Barta bounds for the 3dδ level of NaHe¹²⁺ at R = 1.2

An electron in ℝ³ has H = −½Δ − 11/r_A − 2/r_B in atomic units, with A and B fixed 1.2 apart. With ξ = (r_A+r_B)/1.2 and η = (r_B−r_A)/1.2, 3dδ is ρ²e^(2iφ)f(ξ)g(η), in cylindrical ρ and φ, where f has no node and g has no node. We enclose its energy E without any integral.

Bounds are rounded outwards (lower ones down, upper ones up). Gaps come from the printed bounds.

The atomic ψ = ρ²e^(2iφ)exp(−(11/3)r_A) has Hψ/ψ = −121/18 − 2/r_B, which has no floor. With both cusps, ρ²e^(2iφ)exp(−(11/3)r_A − (2/3)r_B) has Hψ/ψ = −125/18 − (22/9)cos θ, where AB subtends θ at the electron, so −169/18 ≤ E ≤ −9/2.

For E = −(25/18)p², 2r_Ar_B(H−E) acts on fg as the sum of
X = −(ξ²−1)∂² − 6ξ∂ + p²(ξ²−1) − 15.6ξ and Y = −(1−η²)∂² + 6η∂ + p²(1−η²) − 10.8η.
X's lowest eigenvalue α and Y's lowest β grow with p and cancel at 3dδ, so α + β ≥ 0 at some p proves E ≥ −(25/18)p². By Barta's inequality they lie within the ranges of Xf/f and Yg/g for positive trial functions.

From below, take p = 2.44, t = (ξ−1)/(ξ+1) in [0,1), and f = (ξ+1)^(0.2) e^(−2.44ξ)h(t). Then Xf/f has the term (4.88×3.2 − 15.6)ξ ≥ 0.016, and the rest is −1.576 − 0.44t − [t(1−t)²h″ + (3 − 11.36t − 1.4t²)h′]/h. Put h = exp(∫v dt) with v = 0.04. That makes the rest
−1.696 + 0.0128t + 0.0592t² − 0.0016t³,
which runs from −1.6960 at t = 0 to −1.6256 at 1. Adding the ξ term's 0.016, α ≥ −1.680.
Put g = exp(∫v dη) with v = 1.85 + 0.35η. Then Yg/g = 5.9536 − 10.8η − 5.9536η² − (1−η²)(3.7725 + 1.295η + 0.1225η²) + 6η(1.85 + 0.35η)
= 2.1811 − 0.995η − 0.2036η² + 1.295η³ + 0.1225η⁴,
whose turning and end values are 1.8000 at η = −1, 2.4753 at −0.47, 1.7988 at 0.54 and 2.4000 at 1. So β ≥ 1.798, α + β ≥ 0.118, and E ≥ −(25/18)(2.44)² ≥ −8.27. Here and below, coefficients are shown rounded, but each step and value uses the exact ones.

From above, take p = 2.41, and f = (ξ+1)^(0.23) e^(−2.41ξ)h(t). Then Xf/f has the term (4.82×3.23 − 15.6)ξ ≤ −0.0314, and the rest is −1.7986 − 0.5129t − [t(1−t)²h″ + (3 − 11.18t − 1.46t²)h′]/h. Put h = exp(∫v dt) with v = 0.04. That makes the rest
−1.9186 − 0.0673t + 0.0616t² − 0.0016t³,
whose turning and end values are −1.9186 at t = 0, −1.9373 at 0.56 and −1.9259 at 1. Adding the ξ term's −0.0314, α ≤ −1.950.
Put g = exp(∫v dη) with v = 1.97 + 0.14η. Then Yg/g = 5.8081 − 10.8η − 5.8081η² − (1−η²)(4.0209 + 0.5516η + 0.0196η²) + 6η(1.97 + 0.14η)
= 1.7872 + 0.4684η − 0.9668η² + 0.5516η³ + 0.0196η⁴,
whose turning and end values are −0.1800 at η = −1, 1.8567 at 0.35, 1.8334 at 0.77 and 1.8600 at 1. So β ≤ 1.860, α + β ≤ −0.09, and E ≤ −(25/18)(2.41)² ≤ −8.066.

At p = 2.44, α's floor −1.680 becomes −2.00 without the coefficient 0.04. At p = 2.44, β's floor 1.798 becomes −8.70 without the coefficient 1.85 and −0.30 without the coefficient 0.35. Without (ξ+1)^(0.2), Xf/f would fall like −0.96ξ and give no bound.

Tuning p and the polynomials in the two exponents, of the listed degrees in t and η, gives these bounds on E. It starts from a fit to the finite-difference results below. The slack is how far the floors lie under α and β at the true p.
degrees | lower | upper | gap/(−E) | slack under α, β | time
0, 0 | −21.2 | −3.8 | 214% | 0.4, 13 | 4 ms
0, 1 | −9.40 | −8.01 | 17% | 0.4, 2 | 30 ms
1, 2 | −8.203 | −8.122 | 0.99% | 0.0007, 0.1 | 80 ms
1, 3 | −8.152 | −8.134 | 0.22% | 0.0007, 0.02 | 0.1 s
2, 4 | −8.14194 | −8.14095 | 0.012% | 3×10⁻⁵, 0.001 | 0.2 s
3, 6 | −8.141291 | −8.141280 | 0.00014% | <10⁻⁶, 4×10⁻⁶ | 0.2 s

Finite differences, uncertified, give E ≈ −8.14129 and α = −β ≈ −1.865. At degree 2, the best Yg/g touches its floor at −1.00 (weight 0.07) and 0.55 (weight 0.93), the weights being the Lagrange multipliers of the search for the highest floor. As a distribution these have ⟨η⟩ = 0.44 and ⟨η²⟩ = 0.35, against the true 0.47 and 0.30.